Delsarte–Yudin bounds for 11 axes on ℝP³ with the soft-core repulsion 1/(1 + (r/0.8)⁶)

N = 11 undirected axes in ℝ⁴ act as classical particles. Two at an angle θ have the distance r = sin θ. (As unit quaternions they are orientations of a rigid body, and θ is half the rotation angle.) The energy E sums 1/(1 + (r/0.8)⁶) over all 55 pairs, and E₀ is its minimum. Particles may coincide.

Bounds are rounded outwards (lower ones down, upper ones up). Gaps and the slack on the trial come from the printed bounds.

Write 1/(1 + (r/0.8)⁶) as f(t), with t = cos²θ. The zonal polynomials of ℝP³ are P₁ = (4t − 1)/3, P₂ = (16t² − 12t + 1)/5, P₃ = (64t³ − 80t² + 24t − 1)/7, P₄ = (256t⁴ − 448t³ + 240t² − 40t + 1)/9, P₅ = (1024t⁵ − 2304t⁴ + 1792t³ − 560t² + 60t − 1)/11, … By the addition theorem, each structure factor S_k = 1 + (2/11) Σ_pairs P_k(t) is a sum of squares. For h = Σ c_k P_k,
E = 60.5 c₀ − 5.5 h(1) + Σ_pairs (f − h) + 5.5 Σ_(k≥1) c_k S_k,
so E₀ ≥ 60.5 c₀ − 5.5 h(1) if h ≤ f and c₁, c₂, … ≥ 0. Numerically f = 0.420 + 0.723 P₁ + 0.0408 P₂ − 0.189 P₃ − 0.0419 P₄ + 0.0362 P₅ + 0.0171 P₆ + … The negative P₃ term rules out h = f.

Linear programs find h, and interval arithmetic proves h ≤ f. The dual optimum (uncertified) gives a particle w partners at each contact point t, and its first negative S_k shows the least degree worth trying next.
degree | t (w) with w ≥ 0.01 | f(t) | lower bound | next S_k ≤ −0.002 (k ≤ 20) | seconds
1 | 0.175 (10) | 0.318 | 17.504 | S₂ = −0.22 | 0.04
2 | 0.167 (9.9), 1 (0.1) | 0.312, 1 | 17.525 | – | 0.04

The best of 300 descents puts the particles on 10 sites, to within r = 0.02: 1 site holding 2 and 9 sites holding 1. Pairs of sites lie at t = 0.024 (×1), 0.053 (×2), 0.088 (×4), 0.136 (×4), 0.148 (×4), 0.154 (×4), 0.165 (×2), 0.177 (×8), 0.189 (×8), 0.259 (×8). Its S_k start 0.031, 0.25, 2.4, 0.43, 1.2, 1.5. Its verified energy gives 17.525 ≤ E₀ ≤ 17.814. Random positions average 23.107, so the correlation energy (the amount that the upper bound saves) is 5.293. Relative to the correlation energy, the gap is 5.9% at degree 1 and 5.5% at 2.

A short certificate is exactly
h = 0.377 + 0.59 P₁,
with h ≤ f proved on 8 subintervals. It has h(1) = 0.967 against f(1) = 1, so E₀ ≥ 17.490. Its slack on the trial is 0.324. From unrounded values, S₁ supplies 31.4% of that. The table shares out the rest, assigning the trial's pairs to the nearest local minimum of f − h.
t | P₁ | f | h | pairs | share of slack
0.174 | −0.101 | 0.317 | 0.317 | 54 | 58.4%
1 | 1 | 1.000 | 0.967 | 1 | 10.2%

The same h gives E₀ ≥ 0.1885N² − 0.4835N for every N.
N | lower | trial's sites × occupancy | upper
9 | 10.917 | 9×1 | 11.100
10 | 14.015 | 10×1 | 14.119
11 | 17.490 | 1×2 + 9×1 | 17.814
12 | 21.342 | 2×2 + 8×1 | 21.751
13 | 25.571 | 3×2 + 7×1 | 26.091

Must particles come close? If all pairs have r ≥ r₀, h ≤ f is only needed there, and degree 20 gives E ≥ 17.629 for r₀ = 0.4, E ≥ 17.708 for r₀ = 0.5 and E ≥ 17.794 for r₀ = 0.6. The upper bound isn't exceeded, so this decides nothing.